Adding strictly correlated electrons to 9 sites of a honeycomb lattice

A finite lattice model has any number of electrons, at most one per site. Along two unit vectors at 60°, the sites are A (3,0), B (4,0), C (2,1), D (4,1), E (2,2), F (3,2), G (0,3), H (1,3), J (3,3):

     A B
    C   D
     E F
  G H   J

The softened Coulomb pair energy 120/(r + 2) is rounded to w = 40, 32, 30, 26, 24, 22, 21 at squared distances r² = 1, 3, 4, 7, 9, 12, 13. For 0 ≤ x ≤ 0.8 the mean occupations are ρ = A 0.4, B 0.4, C 0.6, D 0.2 + x, E 0.7, F 0.6, G x, H 0.4, J 0.1 + x. A plan is a mixture of configurations (lists of occupied sites) with these means, and V(x) is the least mean repulsion of any plan.

The pair energies are
   B  C  D  E  F  G  H  J
A 40 40 32 32 30 24 26 24
B    32 40 30 32 21 24 26
C       30 40 32 30 32 26
D          32 40 22 26 32
E             40 32 40 32
F                26 32 40
G                   40 24
H                      30

Lower bounds. For a potential u on the sites, let c be the least of repulsion minus summed u over the 512 configurations. Averaging over a plan gives V(x) ≥ c + Σ u_i ρ_i(x), a line of slope u_D + u_G + u_J. Each u below is optimal at the stated x, and a configuration that attains c is in brackets.
1. At x = 0, u = (92, 88, 102, 90, 112, 100, 80, 96, 86) has c = 188 − 390 = −202 (ADEH) and Σuρ = 336.6 + 256x, so V ≥ 134.6 + 256x.
2. At x = 0.8, u = (146, 149, 160, 164, 176, 176, 142, 162, 152) has c = 462 − 956 = −494 (ADEFGJ) and Σuρ = 555.6 + 458x, so V ≥ 61.6 + 458x.
3. Lines 1 and 2 cross at x ≈ 0.36, where u = (122, 120, 136, 128, 150, 144, 108, 128, 122) has c = 286 − 630 = −344 (ADEGJ) and Σuρ = 458.8 + 358x, so V ≥ 114.8 + 358x.
4. Lines 1 and 3 cross at x ≈ 0.19, where u = (99, 96, 107, 102, 118, 112, 82, 96, 92) has c = 174 − 401 = −227 (ADEG) and Σuρ = 360 + 276x, so V ≥ 133 + 276x.
5. Lines 2 and 3 cross at x ≈ 0.53, where u = (125, 130, 139, 140, 154, 150, 110, 130, 126) has c = 310 − 679 = −369 (ADEFG) and Σuρ = 475.8 + 376x, so V ≥ 106.8 + 376x.
6. Lines 1 and 4 cross at x = 0.08, where u = (93, 90, 103, 96, 114, 106, 82, 96, 90) has c = 174 − 385 = −211 (ADEG) and Σuρ = 345 + 268x, so V ≥ 134 + 268x.
7. Lines 3 and 4 cross at x ≈ 0.22, where u = (119, 116, 127, 124, 140, 136, 102, 118, 114) has c = 206 − 519 = −313 (ADEF) and Σuρ = 433.2 + 340x, so V ≥ 120.2 + 340x.
8. Lines 3 and 5 cross at x ≈ 0.44, where u = (123, 128, 136, 136, 150, 146, 109, 128, 122) has c = 310 − 664 = −354 (ADEFG) and Σuρ = 465.2 + 367x, so V ≥ 111.2 + 367x.
9. Lines 2 and 5 cross at x ≈ 0.55, where u = (144, 149, 158, 163, 173, 173, 129, 149, 149) has c = 310 − 782 = −472 (ADEFG) and Σuρ = 544 + 441x, so V ≥ 72 + 441x.
10. Lines 4 and 6 cross at x ≈ 0.13, where u = (97, 94, 107, 100, 118, 110, 82, 96, 90) has c = 174 − 397 = −223 (ADEG) and Σuρ = 356.6 + 272x, so V ≥ 133.6 + 272x.
11. Lines 5 and 8 cross at x ≈ 0.49, where u = (123, 128, 137, 137, 151, 147, 110, 129, 123) has c = 310 − 668 = −358 (ADEFG) and Σuρ = 467.8 + 370x, so V ≥ 109.8 + 370x.
12. Lines 5 and 9 cross at x ≈ 0.54, where u = (144, 149, 158, 159, 173, 169, 129, 149, 145) has c = 310 − 774 = −464 (ADEFG) and Σuρ = 540.4 + 433x, so V ≥ 76.4 + 433x.
13. Lines 2 and 9 cross at x ≈ 0.61, where u = (145, 149, 159, 163, 176, 176, 141, 161, 152) has c = 462 − 953 = −491 (ADEFGJ) and Σuρ = 554 + 456x, so V ≥ 63 + 456x.

Upper bounds. At both ends, and wherever the highest line changes, a plan attains it:
x = 0: 0.3 AEF + 0.3 BCFH + 0.2 CDE + 0.1 AEH + 0.1 BCEJ costs 0.3·102 + 0.3·184 + 0.2·102 + 0.1·98 + 0.1·186 = 134.6.
Lines 1 and 6, x = 0.6/12 = 0.05: 0.3 BCFH + 0.25 AEF + 0.15 CDE + 0.1 ADEH + 0.1 BCEJ + 0.05 AEGJ + 0.05 CEF costs 0.3·184 + 0.25·102 + 0.15·102 + 0.1·188 + 0.1·186 + 0.05·168 + 0.05·112 = 147.4.
Lines 6 and 10, x = 0.4/4 = 0.1: 0.3 BCFH + 0.2 AEF + 0.1 ADEH + 0.1 AEFG + 0.1 BCEJ + 0.1 CDE + 0.1 CDEJ costs 0.3·184 + 0.2·102 + 0.1·188 + 0.1·184 + 0.1·186 + 0.1·102 + 0.1·192 = 160.8.
Lines 10 and 4, x = 0.6/4 = 0.15: 0.3 BCFH + 0.2 CDEJ + 0.15 AEF + 0.1 ADEH + 0.1 AEFG + 0.05 ADEG + 0.05 BCEF + 0.05 BCEJ costs 0.3·184 + 0.2·192 + 0.15·102 + 0.1·188 + 0.1·184 + 0.05·174 + 0.05·206 + 0.05·186 = 174.4.
Lines 4 and 7, x = 12.8/64 = 0.2: 0.3 BCFH + 0.2 AEFG + 0.2 CDEJ + 0.1 ADEH + 0.1 ADEJ + 0.1 BCEF costs 0.3·184 + 0.2·184 + 0.2·192 + 0.1·188 + 0.1·184 + 0.1·206 = 188.2.
Lines 7 and 3, x = 5.4/18 = 0.3: 0.3 ADEGJ + 0.3 BCFH + 0.1 AEFH + 0.1 BCEF + 0.1 CDEF + 0.1 CDEJ costs 0.3·286 + 0.3·184 + 0.1·200 + 0.1·206 + 0.1·214 + 0.1·192 = 222.2.
Lines 3 and 8, x = 3.6/9 = 0.4: 0.4 ADEGJ + 0.2 BCFH + 0.2 CDEF + 0.1 BCEFH + 0.1 BCFHJ costs 0.4·286 + 0.2·184 + 0.2·214 + 0.1·334 + 0.1·306 = 258.
Lines 8 and 11, x = 1.4/3 = 7/15: 0.4 ADEGJ + 1/6 BCFHJ + 2/15 CDEF + 0.1 BCEFH + 1/15 BCDFH + 1/15 BCEFG + 1/15 CDFH costs 0.4·286 + (1/6)·306 + (2/15)·214 + 0.1·334 + (1/15)·320 + (1/15)·315 + (1/15)·192 = 4237/15.
Lines 11 and 5, x = 3/6 = 0.5: 0.4 ADEGJ + 0.2 BCFHJ + 0.1 BCDFH + 0.1 BCEFH + 0.1 CDEF + 0.1 CDEFG costs 0.4·286 + 0.2·306 + 0.1·320 + 0.1·334 + 0.1·214 + 0.1·324 = 294.8.
Lines 5 and 12, x = 30.4/57 = 8/15: 1/3 ADEGJ + 7/30 BCFHJ + 0.2 CDEFG + 1/15 ADEFH + 1/15 BCDEJ + 1/15 BCDFH + 1/30 BCEFH costs (1/3)·286 + (7/30)·306 + 0.2·324 + (1/15)·330 + (1/15)·320 + (1/15)·320 + (1/30)·334 = 922/3.
Lines 12 and 9, x = 4.4/8 = 0.55: 0.3 ADEGJ + 0.25 BCFHJ + 0.2 CDEFG + 0.1 ADEFH + 0.05 BCDEGJ + 0.05 BCDEJ + 0.05 BCDFH costs 0.3·286 + 0.25·306 + 0.2·324 + 0.1·330 + 0.05·449 + 0.05·320 + 0.05·320 = 314.55.
Lines 9 and 13, x = 9/15 = 0.6: 0.2 ADEGJ + 0.2 BCDEGJ + 0.2 BCFHJ + 0.1 ADEFG + 0.1 ADEFH + 0.1 CDEFG + 0.1 CDFHJ costs 0.2·286 + 0.2·449 + 0.2·306 + 0.1·310 + 0.1·330 + 0.1·324 + 0.1·320 = 336.6.
Lines 13 and 2, x = 1.4/2 = 0.7: 0.3 BCDEGJ + 0.2 CDFHJ + 0.1 ADEFG + 0.1 ADEFGJ + 0.1 ADEFH + 0.1 ADEGJ + 0.1 BCFGHJ costs 0.3·449 + 0.2·320 + 0.1·310 + 0.1·462 + 0.1·330 + 0.1·286 + 0.1·447 = 382.2.
x = 0.8: 0.4 ADEFGJ + 0.2 BCDEGJ + 0.2 BCDGHJ + 0.1 CDEFH + 0.1 CDFHJ costs 0.4·462 + 0.2·449 + 0.2·435 + 0.1·344 + 0.1·320 = 428.
Mixing neighbouring plans attains it in between, so V is exact throughout. Its greatest sag below its end-to-end chord is 23.3, and relative to that the largest gap was 73% with 2 lines, 9.8% with 3, 6.8% with 4, 6.0% with 5 or 6, 4.4% with 7 or 8 and 0.76% with 9 to 12.

At a kink two potentials are optimal, so their difference stops a combination of counts n from fluctuating:
x | slope | in every optimal plan
0.05 | 256 → 268 | 6n(DF) + 4n(J) + 2n(BEG) + n(AC) = 9, and also n(DFJ) = 1
0.1 | 268 → 272 | n(ABCDEF) = 3
0.15 | 272 → 276 | n(ABDFJ) = 2
0.2 | 276 → 340 | 12n(F) + 11n(DEHJ) + 10n(ABCG) = 43, and also n(DF) = 1
0.3 | 340 → 358 | 10n(EH) + 9n(C) + 8n(FJ) + 6n(G) + 4n(BD) + 3n(A) = 31, and also n(FJ) = 1
0.4 | 358 → 367 | 8n(BD) + 2n(F) + n(AG) = 10, and also n(BD) = 1
7/15 | 367 → 370 | n(CDEFGHJ) = 4
0.5 | 370 → 376 | 3n(DEFJ) + 2n(ABC) + n(H) = 11, and also n(DEFHJ) = 3
8/15 | 376 → 433 | n(ABCDEFGHJ) = 5
0.55 | 433 → 441 | n(DFJ) = 2
0.6 | 441 → 456 | 12n(GH) + 3n(EFJ) + n(AC) = 19, and also n(GH) = 1
0.7 | 456 → 458 | n(ACDGH) = 3
For any bias b between 276 and 340, V(x) − bx is least at x = 0.2. Of the slope's overall rise of 202, the kinks where the total number is sharp carry 64 at x = 0.2 (four electrons) and 57 at x = 8/15 (five electrons).